A particle in a polyiamond of 15 triangles

▲A ·· ▲B ·· ▲C ·· ··
▼D ▲E ▼F ▲G ▼H ▲I ▼J
·· ▼K ▲L ▼M ▲N ▼O ··

These equilateral triangles of side 1 are joined along their common edges. Bound the lowest eigenvalue λ₁ of the continuum −∇² with hard walls. How fast do the bounds converge?

Bounds are rounded outwards (lower ones down, upper ones up), and the tabulated levels μ are rounded down. Gaps and errors come from the printed numbers.

The area is 15√3/4, so Faber–Krahn gives λ₁ ≥ 2.797. Along the three lattice directions, chord lengths ℓ are at most (4, 3, 3) in G; (3, 3, 3) in L and M; (4, 3, 2) in E, F and H. Each chord costs at least π²/ℓ², |∇ψ|² is 2/3 of the three squared derivatives' sum, and no triangle, listed or not, has a smaller Σ1/ℓ² than the first, so λ₁ ≥ (2π²/3)(1/16 + 1/9 + 1/9) ≥ 1.873.

Crouzeix–Raviart functions are linear on each triangle and match only at edge midpoints. Their lowest level μ obeys μu = 16u − 4s, where s sums u over the other edges of an edge's two triangles. By Collatz–Wielandt, the largest s/u for any positive u on the 16 inner edges bounds μ from below:

edge | u | s | s/u ≤
AD | 13 | 39 | 3.000
BF | 51 | 70 + 94 = 164 | 3.216
CH | 50 | 93 + 67 = 160 | 3.200
DE | 39 | 13 + 70 + 43 = 126 | 3.231
EF | 70 | 51 + 39 + 43 + 94 = 227 | 3.243
EK | 43 | 39 + 70 + 30 = 139 | 3.233
FG | 94 | 51 + 70 + 93 + 91 = 305 | 3.245
GH | 93 | 50 + 94 + 91 + 67 = 302 | 3.248
GM | 91 | 94 + 93 + 54 + 54 = 295 | 3.242
HI | 67 | 50 + 93 + 33 + 40 = 216 | 3.224
IJ | 33 | 67 + 40 = 107 | 3.243
IO | 40 | 67 + 33 + 29 = 129 | 3.225
KL | 30 | 43 + 54 = 97 | 3.234
LM | 54 | 91 + 30 + 54 = 175 | 3.241
MN | 54 | 91 + 54 + 29 = 174 | 3.223
NO | 29 | 40 + 54 = 94 | 3.242

So μ ≥ 16 − 4×302/93 = 280/93, from GH. Liu's bound 1/λ₁ ≤ 1/μ + (0.1893h)² allows for what such functions miss on triangles of side h. With h = 1 it gives λ₁ ≥ 2.717. From above, take a continuous piecewise linear ψ with these values on the lattice with h = 1/2, where dots lie on the wall:

     ·       ·       ·
   ·   ·   ·   ·   ·   ·
 ·   1   ·   6   ·   6   ·   ·   ·
   ·   5  11  15  15  11   4   ·
     ·   9  16  19  16   9   ·
       ·   8  12  12   8   ·
         ·   ·   ·   ·   ·

With Σψ² = 2257 and Σψψ′ = 5124 over neighbouring pairs, λ₁ ≤ 32(6771 − 5124)/(6771 + 5124) ≤ 4.431. On finer meshes, the same two methods give:

h | edges | μ | lower | upper | gap/upper | time
1/2 | 77 | 3.5734 | 3.4625 | 4.4233 | 22% | 6 ms
1/4 | 334 | 3.7707 | 3.7391 | 4.0707 | 8.1% | 10 ms
1/8 | 1388 | 3.84709 | 3.8388 | 3.9609 | 3.1% | 20 ms
1/16 | 5656 | 3.87746 | 3.87535 | 3.92271 | 1.2% | 0.2 s (also bounding λ₂ to λ₅)

Given λ₂ ≥ 7.26 from the last mesh, Lehmann–Goerisch with 1445 quartic functions narrows this to 3.89869 ≤ λ₁ ≤ 3.89892.

Against λ₁ ≈ 3.89881, halving h divides the lower bound's error by 2.73, 2.66 and 2.56 in turn, and the upper bound's by 3.05, 2.77 and 2.60. The widest corners are 300°, where ψ grows as r^(3/5), so the factor should tend to 2^(6/5) = 2.30 rather than 4.